Two strictly correlated electrons in a dome-shaped dot

In the continuous plane, two electrons have a density ρ ∝ (1 − r²/4) for r < 2. Pairs at distance d repel with w = exp(−d/2)/d. V is the least mean repulsion of any plan, a joint distribution of the two positions with density ρ.

Bounds on the repulsion are rounded outwards (lower ones down, upper ones up). Gaps come from the printed numbers.

The distance is at most r₁ + r₂, with equality on opposite sides of the centre. Its mean is therefore at most ∫rρ = 32/15, and as w is falling and convex, V ≥ w(∫rρ) ≥ 0.161. Convexity also makes it best to match small radii with large ones, since swapping partners brings two distances closer together whenever one pair has both larger radii. With N(r) the mean number within r, the optimal plan has N(r₁) = t and N(r₂) = 2 − t, for t uniform in (0, 1). The two radii meet at r = 1.08.

To bound its energy, cut t into K equal slices. Since w is convex, a pair's mean repulsion in a slice is at least w at its mean distance (Jensen), and at most the chord of w there, drawn across all distances that the positions' ranges allow (w at the least, if they are unbounded). For K = 5, with the chords from unrounded radii:
t | inner radius | outer radius | mean distance | repulsion ≥ | ≤
0 to 0.2 | 0 to 0.453 | 1.65 to 2.00 | 0.30045 + 1.7748 | 0.1707 | 0.1881
0.2 to 0.4 | 0.453 to 0.650 | 1.49 to 1.65 | 0.5563 + 1.567 | 0.1628 | 0.1661
0.4 to 0.6 | 0.650 to 0.808 | 1.35 to 1.49 | 0.7311 + 1.415 | 0.1593 | 0.1615
0.6 to 0.8 | 0.808 to 0.950 | 1.21 to 1.35 | 0.87991 + 1.2783 | 0.1574 | 0.1592
0.8 to 1 | 0.950 to 1.08 | 1.08 to 1.21 | 1.0164 + 1.1475 | 0.1566 | 0.1582

Averaging over the slices, with the last upper bound standing for V in gap/V:
K | V ≥ | V ≤ | gap/V | time
1 | 0.161 | 0.292 | 81% | <0.01 s
2 | 0.1613 | 0.1913 | 19% | <0.01 s
5 | 0.16136 | 0.16662 | 3.3% | <0.01 s
20 | 0.16143 | 0.16182 | 0.24% | 0.01 s
100 | 0.1614342 | 0.1614531 | 0.012% | 0.06 s
500 | 0.16143429 | 0.16143529 | 0.00062% | 0.3 s

The dual certificate is the Kantorovich potential u, with u′(r) = w′(r + f), where f is the partner's radius, and u(∞) = 0. Then u(r₁) + u(r₂) − w(d) is greatest on the plan, where it equals 0.506, so V = ∫ρu − 0.506. Uncertified values:
r | N(r) | f | w(r + f) | u(r) | u(f)
0.1 | 0.010 | 1.93 | 0.179 | 0.488 | 0.197
0.22 | 0.048 | 1.838 | 0.174 | 0.467 | 0.213
0.39 | 0.149 | 1.71 | 0.167 | 0.438 | 0.235
0.56 | 0.301 | 1.56 | 0.163 | 0.411 | 0.257
0.69 | 0.448 | 1.45 | 0.160 | 0.391 | 0.275
0.81 | 0.602 | 1.343 | 0.158 | 0.372 | 0.292
0.92 | 0.757 | 1.24 | 0.157 | 0.356 | 0.307
1 | 0.875 | 1.16 | 0.157 | 0.344 | 0.319
1.1 | 1.027 | 1.06 | 0.157 | 0.329 | 0.334
1.3 | 1.333 | 0.857 | 0.158 | 0.298 | 0.365
1.5 | 1.617 | 0.635 | 0.161 | 0.268 | 0.399
1.7 | 1.846 | 0.396 | 0.167 | 0.236 | 0.437